CH₂⁷⁺ as a right-angled triangle: a lower bound from the local energy, built term by term

An electron moves around these fixed nuclei, with positions (x, y, z) in bohr:
  1: charge 6 at (−0.003, −0.004, 0)
  2: charge 1 at (0.597, −0.004, 0)
  3: charge 1 at (−0.003, 0.836, 0)
E is the ground-state energy. In atomic units, without the constant repulsion between the nuclei, H = −∇²/2 + V, where V is the sum over the nuclei of −(charge)/(distance from the nucleus). Write Δ for ∇².
A variational calculation with many Gaussians gives E ≈ −20.870 (computed). The task is to prove a lower bound without a basis set.

Terms that are alike share a coefficient, and are written as sums:
  Σ is over all the nuclei
  Σ_A is over nucleus 1
  Σ_B is over nucleus 2
  Σ_C is over nucleus 3
  Σ_K is over the pair (1, 2), 0.60 apart
  Σ_L is over the pair (1, 3), 0.84 apart
  Σ_M is over the pair (2, 3), 1.0 apart
Inside a sum, a is the electron's distance from the first nucleus and b from the second. So |∇a| = 1 and Δa = 2/a, and c = ∇a·∇b is the cosine of the angle between the directions to the two nuclei. Also r² = x² + y² + z².

The local energy of φ = exp(−S) is
  W = Hφ/φ = V + ΔS/2 − |∇S|²/2.
For any state ψ, integration by parts gives ⟨ψ|H − W|ψ⟩ = ∫|∇ψ − ψ∇φ/φ|²/2 ≥ 0, so E ≥ inf W (Barta's inequality). Here S must be finite inside the region. It may have cusps, but no kink across a surface, which would add a delta function to W. W is concave in the coefficients of S, so optimizing them is a convex problem with one constraint for each configuration, and only a few constraints are active. Adding a multiple of f to S changes W at the rate Δf/2 − ∇S·∇f. It can raise the best bound by at most its coefficient times the sum of these rates, weighted by the active constraints' Lagrange multipliers. Limits are for ε → 0⁺. Where W diverges, the constraint is that its leading coefficient is not negative, and the rates are those of that coefficient. The rates use the printed coefficients. Multipliers and optimized values are only computed. The multipliers add up to 1, apart from those where W diverges, and negligible ones are left out. “Proved” means that W ≥ the bound was verified for all configurations by interval arithmetic on boxes, with 1/r as a coordinate far away, and with each pole bounded through its coefficient. Proved bounds are rounded down, and the gaps and their percentages come from the bounds and E as printed.

Start with S = α Σ_A(a) + β Σ_B(a) + γ Σ_C(a), a product of orbitals on all the nuclei. W's poles at the nuclei must not be negative, so α ≥ 6, β ≥ 1 and γ ≥ 1. But far away all the ∇a are parallel, so |∇S|² tends to at least 64, and the best bound is only −32. S needs each cusp only near its own nucleus.

Each new term comes from a scan of simple ones, with additive constants sized from the variational calculation. Every candidate in turn is added, with all the coefficients roughly optimized, and one is picked by how close its bound comes to the computed E, with a penalty for a long formula. The other candidates shown are sampled afterwards, favouring those that gain, but leaving out any that beat it or nearly tie. Pairs of the candidates shown are tried too, though some may be skipped. A pair is kept only if it looks clearly better than those tried that include the term picked and have no tiny coefficient. The search also tries dropping a term that it added earlier. These tries are reported only when they are adopted.

Round 1. About 330 candidates are tried for a term δf, including these:
  f = ln(10 Σ_A(exp(−3a)) + Σ_B(exp(−3a)) + Σ_C(exp(−3a))).
  f = Σ_K(ab/(0.5 + a + b)), Δf = Σ_K(2a/(b(0.5 + a + b)) + 2b/(a(0.5 + a + b)) + 2c/(0.5 + a + b) − 2a(2 + c)/(0.5 + a + b)² − 2b(2 + c)/(0.5 + a + b)² + 4ab(1 + c)/(0.5 + a + b)³).
  f = Σ_M((a − b)³), Δf = Σ_M(−6a²/b + 30a + 6b²/a − 30b − 12ac + 12bc).
  f = Σ_K(1/(a + b)), Δf = Σ_K(−2/(a(a + b)²) − 2/(b(a + b)²) + 4(1 + c)/(a + b)³).
With all the coefficients optimized again:
  f | best δ | bound
  ln(10 Σ_A(exp(−3a)) + Σ_B(exp(−3a)) + Σ_C(exp(−3a))) | −0.90 | −21.04
  Σ_K(ab/(0.5 + a + b)) | 1.6 | −26.63
  Σ_M((a − b)³) | no gain (meaning under about 1% of what is left to gain)
  Σ_K(1/(a + b)) | −0.074 | −29.64
Keep ln(10 Σ_A(exp(−3a)) + Σ_B(exp(−3a)) + Σ_C(exp(−3a))), so that S = α Σ_A(a) + β Σ_B(a) + γ Σ_C(a) + δ ln(10 Σ_A(exp(−3a)) + Σ_B(exp(−3a)) + Σ_C(exp(−3a))).
With δ = −0.9, γ = 0.03, β = 0.05 and α = 3.39, E ≥ −21.048 is proved, which leaves a gap of 0.18 to the computed E.
At the optimum, the active constraints are:
  (1) (0.18, 0.15, 0.19), 0.31 from nucleus 1: multiplier 0.58
  (2) (−0.08, −0.07, 0), 0.10 from nucleus 1: multiplier 0.42

Round 2. About 330 candidates are tried for a term ηf, including these:
  f = Σ_M(1/(a + b)), Δf = Σ_M(−2/(a(a + b)²) − 2/(b(a + b)²) + 4(1 + c)/(a + b)³).
  f = 1/(0.01 + r²), Δf = 8r²/(0.01 + r²)³ − 6/(0.01 + r²)².
  f = Σ_K(ln(a + b)), Δf = Σ_K(2/(a(a + b)) + 2/(b(a + b)) − 2(1 + c)/(a + b)²).
  f = Σ_M(ln(0.1 + ab)), Δf = Σ_M(2a/(b(0.1 + ab)) + 2b/(a(0.1 + ab)) + 2c/(0.1 + ab) − a²/(0.1 + ab)² − b²/(0.1 + ab)² − 2abc/(0.1 + ab)²).
  f = Σ_L(1/(a + b)), Δf = Σ_L(−2/(a(a + b)²) − 2/(b(a + b)²) + 4(1 + c)/(a + b)³).
  f = Σ_K(1/(a² + b²)), Δf = Σ_K(−12/(a² + b²)² + 8a²/(a² + b²)³ + 8b²/(a² + b²)³ + 16abc/(a² + b²)³).
One more from the sample is left out, because its weighted sum of rates is unreliable.
With all the coefficients optimized again:
  f | rates at (1), (2) | weighted sum | best η | bound
  Σ_M(1/(a + b)) | −2.62, 3.29 | −0.14 | no gain
  1/(0.01 + r²) | 400, 940 | 630 | 0.000020 | −21.033
  Σ_K(ln(a + b)) | −1.4, −2.8 | −2.0 | −0.040 | −20.962
  Σ_M(ln(0.1 + ab)) | 4.5, −8.8 | −1.1 | −0.026 | −21.028
  Σ_L(1/(a + b)) | 1.7, 2.9 | 2.2 | 0.024 | −20.991
  Σ_K(1/(a² + b²)) | 6.3, 32 | 17 | 0.0010 | −21.028
Keep Σ_K(ln(a + b)), so that S = α Σ_A(a) + β Σ_B(a) + γ Σ_C(a) + δ ln(10 Σ_A(exp(−3a)) + Σ_B(exp(−3a)) + Σ_C(exp(−3a))) + η Σ_K(ln(a + b)).
With η = −0.04, δ = −0.87, γ = 0.03, β = 0.106 and α = 3.521, E ≥ −20.966 is proved, which leaves a gap of 0.096.
At the optimum, the active constraints are:
  (1) (−0.12, −0.05, 0), 0.13 from nucleus 1: multiplier 0.39
  (2) (0.2, 0.04, 0), 0.21 from nucleus 1: multiplier 0.36
  (3) (−0.22, 0.07, 0), 0.23 from nucleus 1: multiplier 0.25
  (4) (0.597 + ε, −0.004, 0), on nucleus 2: εW → β − 1.11δ + 1.67η − 1 (to three digits), multiplier 0.041

Round 3. About 330 candidates are tried for a term ζf, including these:
  f = ln(0.5 Σ_A(exp(−12a)) + Σ_B(exp(−12a)) + Σ_C(exp(−12a))).
  f = Σ_M(ln(0.01 + ab)), Δf = Σ_M(2a/(b(0.01 + ab)) + 2b/(a(0.01 + ab)) + 2c/(0.01 + ab) − a²/(0.01 + ab)² − b²/(0.01 + ab)² − 2abc/(0.01 + ab)²).
  f = Σ_M((a − b)²/(a + b)²), Δf = Σ_M(4(a − b)/(a(a + b)²) − 4(a − b)/(b(a + b)²) + 4(1 − c)/(a + b)² − 4(a − b)²/(a(a + b)³) − 4(a − b)²/(b(a + b)³) + 12(1 + c)(a − b)²/(a + b)⁴).
  f = Σ_A(a²/(0.5 + a)), Δf = Σ_A(6/(0.5 + a) − 6a/(0.5 + a)² + 2a²/(0.5 + a)³).
  f = Σ_K((a − b)⁴), Δf = Σ_K(8(a − b)³/a − 8(a − b)³/b + 24(1 − c)(a − b)²).
  f = ln(Σ_A(exp(−5a)) + 0.5 Σ_B(exp(−5a)) + Σ_C(exp(−5a))).
With all the coefficients optimized again:
  f | rates at (1), (2), (3), (4) | weighted sum | best ζ | bound
  ln(0.5 Σ_A(exp(−12a)) + Σ_B(exp(−12a)) + Σ_C(exp(−12a))) | −22, 32, 21, −12 | 7.7 | 0.0022 | −20.951
  Σ_M(ln(0.01 + ab)) | −9.7, 17, −5.3, 100 | 5.1 | 0.0031 | −20.959
  Σ_M((a − b)²/(a + b)²) | 1.1, −3.6, 0.51, −3.9 | −0.90 | −0.0041 | −20.959
  Σ_A(a²/(0.5 + a)) | 1.7, 0.25, −0.28, 0 | 0.68 | 0.0061 | −20.959
  Σ_K((a − b)⁴) | −5.0, 1.1, −2.4, −0.86 | −2.2 | −0.0066 | −20.952
  ln(Σ_A(exp(−5a)) + 0.5 Σ_B(exp(−5a)) + Σ_C(exp(−5a))) | −7.6, 4.4, 9.6, −4.5 | 0.84 | 0.057 | −20.937
Keep ln(Σ_A(exp(−5a)) + 0.5 Σ_B(exp(−5a)) + Σ_C(exp(−5a))), so that S = α Σ_A(a) + β Σ_B(a) + γ Σ_C(a) + δ ln(10 Σ_A(exp(−3a)) + Σ_B(exp(−3a)) + Σ_C(exp(−3a))) + η Σ_K(ln(a + b)) + ζ ln(Σ_A(exp(−5a)) + 0.5 Σ_B(exp(−5a)) + Σ_C(exp(−5a))).
With ζ = 0.06, η = −0.036, δ = −1.22, γ = 0.02, β = 0.086 and α = 2.782, E ≥ −20.939 is proved, which leaves a gap of 0.069.
At the optimum, the active constraints are:
  (1) (−0.143, −0.037, 0), 0.14 from nucleus 1: multiplier 0.56
  (2) (0.19, 0.03, 0), 0.20 from nucleus 1: multiplier 0.36
  (3) (−0.01, 0.41, 0.23), 0.47 from nucleus 1: multiplier 0.08

Round 4. About 320 candidates are tried for a term κf, including these:
  f = Σ_L(ln(a + b)), Δf = Σ_L(2/(a(a + b)) + 2/(b(a + b)) − 2(1 + c)/(a + b)²).
  f = Σ_M(ln(0.01 + ab)).
  f = ln(0.2 Σ_A(exp(−5a)) + Σ_B(exp(−5a)) + Σ_C(exp(−5a))).
  f = Σ_L(1/(a + b)).
With all the coefficients optimized again:
  f | rates at (1), (2), (3) | weighted sum | best κ | bound
  Σ_L(ln(a + b)) | −1.7, −0.82, 0.90 | −1.2 | −0.032 | −20.907
  Σ_M(ln(0.01 + ab)) | −9.08, 16.5, 4.22 | 1.2 | 0.0037 | −20.934
  ln(0.2 Σ_A(exp(−5a)) + Σ_B(exp(−5a)) + Σ_C(exp(−5a))) | 3.3, −11, −4.9 | −2.5 | −0.0032 | −20.933
  Σ_L(1/(a + b)) | 2.9, 1.8, −0.41 | 2.2 | 0.015 | −20.911
Keep Σ_L(ln(a + b)), so that S = α Σ_A(a) + β Σ_B(a) + γ Σ_C(a) + δ ln(10 Σ_A(exp(−3a)) + Σ_B(exp(−3a)) + Σ_C(exp(−3a))) + η Σ_K(ln(a + b)) + ζ ln(Σ_A(exp(−5a)) + 0.5 Σ_B(exp(−5a)) + Σ_C(exp(−5a))) + κ Σ_L(ln(a + b)).
With κ = −0.032, ζ = 0.06, η = −0.036, δ = −1.22, γ = 0.0574, β = 0.0852 and α = 2.815, E ≥ −20.909 is proved, which leaves a gap of 0.039.
At the optimum, the active constraints are:
  (1) (0.1, 0.06, 0.29), 0.31 from nucleus 1: multiplier 0.8
  (2) (−0.08, −0.16, 0), 0.17 from nucleus 1: multiplier 0.12
  (3) (0, 0.42, 0), 0.42 from nuclei 1 and 3: multiplier 0.06
  (4) (0.17, −0.01, 0), 0.17 from nucleus 1: multiplier 0.02
  (5) (ε − 0.003, −0.004, 0), on nucleus 1: εW → α − 2.93δ + 1.67η − 4.81ζ + 1.19κ − 6 (to three digits), multiplier 2.5

Round 5. About 320 candidates are tried for a term νf, including these:
  f = Σ_L(1/(a + b)).
  f = ln(10 Σ_A(exp(−6a)) + Σ_B(exp(−6a)) + Σ_C(exp(−6a))).
  f = xy/√(0.1 + r²), Δf = 3r²xy/((0.1 + r²)²√(0.1 + r²)) − 7xy/((0.1 + r²)√(0.1 + r²)).
  f = ln(Σ(exp(−3a))), for which, with m for the sum, ∇m = Σ((−3 exp(−3a))∇a), Δm = Σ((9 − 6/a) exp(−3a)) and Δf = Δm/m − |∇m|²/m².
  f = √(0.1 + r²), Δf = 3/√(0.1 + r²) − r²/((0.1 + r²)√(0.1 + r²)).
  f = √(0.01 + r²), Δf = 3/√(0.01 + r²) − r²/((0.01 + r²)√(0.01 + r²)).
  f = Σ_K(1/(0.05 + ab)), Δf = Σ_K(−2a/(b(0.05 + ab)²) − 2b/(a(0.05 + ab)²) − 2c/(0.05 + ab)² + 2a²/(0.05 + ab)³ + 2b²/(0.05 + ab)³ + 4abc/(0.05 + ab)³).
With all the coefficients optimized again:
  f | rates at (1), (2), (3), (4), (5) | weighted sum | best ν | bound
  Σ_L(1/(a + b)) | 3.59, 6.07, −6.75, 2.47, −1.42 | −0.31 | −0.038 | −20.8980
  ln(10 Σ_A(exp(−6a)) + Σ_B(exp(−6a)) + Σ_C(exp(−6a))) | 17.0, 2.46, 19.8, 0.568, −5.98 | 0.14 | 0.028 | −20.9017
  xy/√(0.1 + r²) | −0.56, −3.0, 0.074, 0.37, 0 | −0.80 | −0.0029 | −20.9052
  ln(Σ(exp(−3a))) | 6.78, 3.54, −0.763, −3.16, −2.41 | −0.29 | −0.033 | −20.9019
  √(0.1 + r²) | −1.4, 0.77, −2.3, 1.1, 0 | −1.1 | −0.0052 | −20.9014
  √(0.01 + r²) | −2.5, 0.10, −3.2, 0.72, 0 | −2.2 | −0.0088 | −20.8946
  Σ_K(1/(0.05 + ab)) | 65, 140, 44, 7.8, −240 | −530 | −0.000047 | −20.8951
Keep √(0.01 + r²), so that S = α Σ_A(a) + β Σ_B(a) + γ Σ_C(a) + δ ln(10 Σ_A(exp(−3a)) + Σ_B(exp(−3a)) + Σ_C(exp(−3a))) + η Σ_K(ln(a + b)) + ζ ln(Σ_A(exp(−5a)) + 0.5 Σ_B(exp(−5a)) + Σ_C(exp(−5a))) + κ Σ_L(ln(a + b)) + ν√(0.01 + r²).
With ν = −0.009, κ = −0.045, ζ = 0.05, η = −0.038, δ = −1.137, γ = 0.0704, β = 0.0927 and α = 3.0283, E ≥ −20.896 is proved, which leaves a gap of 0.026.

In all, S = 3.0283 Σ_A(a) + 0.0927 Σ_B(a) + 0.0704 Σ_C(a) − 1.137 ln(10 Σ_A(exp(−3a)) + Σ_B(exp(−3a)) + Σ_C(exp(−3a))) − 0.038 Σ_K(ln(a + b)) + 0.05 ln(Σ_A(exp(−5a)) + 0.5 Σ_B(exp(−5a)) + Σ_C(exp(−5a))) − 0.045 Σ_L(ln(a + b)) − 0.009√(0.01 + r²)
gives E ≥ −20.896. The gap is 0.12% of the binding energy, −E.